Lower bounds from spin-reflection positivity for an open chain of 9 sites in the attractive Hubbard model

The nine sites have one orbital each, and the eight bonds are 1–2–…–9. The Hamiltonian is H = −t Σ hᵢⱼ + U Σ nᵢ↑nᵢ↓, where hᵢⱼ = Σσ (c†ᵢσ cⱼσ + h.c.) hops along a bond. Here t = 1 and U = −2, so energies are in units of t.

E(N) is the lowest energy of this finite lattice model with N electrons. We certify E(4) and its even neighbours.

Bounds are rounded outwards (lower ones down, upper ones up), unless marked ≈. Differences and percentages come from the printed numbers, and errors marked < are rounded up.

Every multiplet of 4 electrons has a state with two of each spin. Its amplitudes form a 36×36 matrix W, indexed by the up and down occupations a and b. H acts as L(W) = TW + WT + D∘W, where T is the one-body operator for two spinless fermions, ∘ multiplies entries and D(a, b) = −2a·b. So D is minus a Gram matrix.

Replacing a Hermitian W by |W| can't raise that term and changes no other, so some lowest state has W₀ ⪰ 0 (Lieb). If W ≻ 0 and L(W) ⪰ eW, then E(4) tr(W₀W) = tr(W₀L(W)) ≥ e tr(W₀W). This matrix form of Barta's bound needs only 36×36 factorizations for 1,296 amplitudes. The one-electron levels are ±1.902, ±1.618, ±1.176, ±0.618 and 0. W = 1 has L(W) = 2T − 4, so the lowest two give e ≈ 2×(−3.520) − 4 = −11.040. The best determinant found gives −8.10439 and a converged Lanczos vector −8.52897. Errors below are measured from the latter, as shares of the correlation energy between the two, 0.42458.

The matrix exp(−βT) is a number-projected BCS state, and multiplying its entries by exp(−gD), a Gutzwiller factor, keeps it positive. With tr W² = 1 and δ = 10⁻⁷ added to the diagonal, the largest e and the Rayleigh quotient bracket E(4) (a dash is below −100):

β | g = 0 | g = 0.05 | g = 0.1 | g = 0.2 | g = 0.3
0.3 | [−9.7, −6.8] | [−9.7, −6.6] | [−9.8, −6.4] | [−10.0, −6.1] | [−10.1, −5.8]
0.5 | [−9.13, −7.71] | [−9.23, −7.58] | [−9.32, −7.4] | [−9.51, −7.0] | [−9.7, −6.6]
0.7 | [−14.1, −8.05] | [−8.93, −8.00] | [−9.02, −7.91] | [−9.22, −7.64] | [−9.41, −7.2]
1.5 | [–, −8.21] | [−30, −8.31] | [−13.7, −8.38] | [−8.77, −8.37] | [−8.91, −8.18]
3 | [–, −8.14] | [−38, −8.28] | [−21, −8.38] | [−12.5, −8.469] | [−10.6, −8.38]
10 | [–, −8.04] | [−49, −8.17] | [−29, −8.27] | [−18.2, −8.38] | [−14.9, −8.35]

The best lower bound here, at β = 1.5 and g = 0.2, errs by 57%, and the best upper bound, at β = 3 and g = 0.2, by 14%. The latter state's own lower bound is worse than that of W = 1. Lanczos vectors grown from W = 1 needn't be positive, so δ is tuned for their lower bounds.

steps | least eigenvalue of W | δ | E(4) ≥ | error | E(4) ≤ | error
4 | −0.02 | 0.1 | −9.07 | 127% | −8.122 | 96%
8 | −0.004 | 0.1 | −9.02 | 116% | −8.503 | 6.1%
12 | −2×10⁻⁴ | 0.01 | −8.68 | 36% | −8.5278 | 0.28%
16 | 2×10⁻⁴ | 0.001 | −8.548 | 4.5% | −8.52892 | 0.012%
24 | 2×10⁻⁴ | 3×10⁻⁵ | −8.5302 | 0.29% | −8.52897 | <0.003%

After 52 Lanczos steps, W's eigenvalues begin 0.906, 0.265, 0.203, 0.145 and 0.129. With δ = 10⁻⁷ it proves −8.52898 ≤ E(4) ≤ −8.52897, in 0.01 s. Other sectors go the same way.

N | size of W | free electrons | E(N) ≥ | E(N) ≤ | E(N) − E(N − 2)
2 | 9 | −3.804 | −4.4019 | −4.4018 | –
4 | 36 | −7.040 | −8.5290 | −8.5289 | [−4.1272, −4.1270]
6 | 84 | −9.392 | −12.1256 | −12.1255 | [−3.5967, −3.5965]
8 | 126 | −10.628 | −14.9712 | −14.9711 | [−2.8457, −2.8455]

So at N = 4 the next pair costs 0.5303 to 0.5307 more than the last, against 0.884 for free electrons.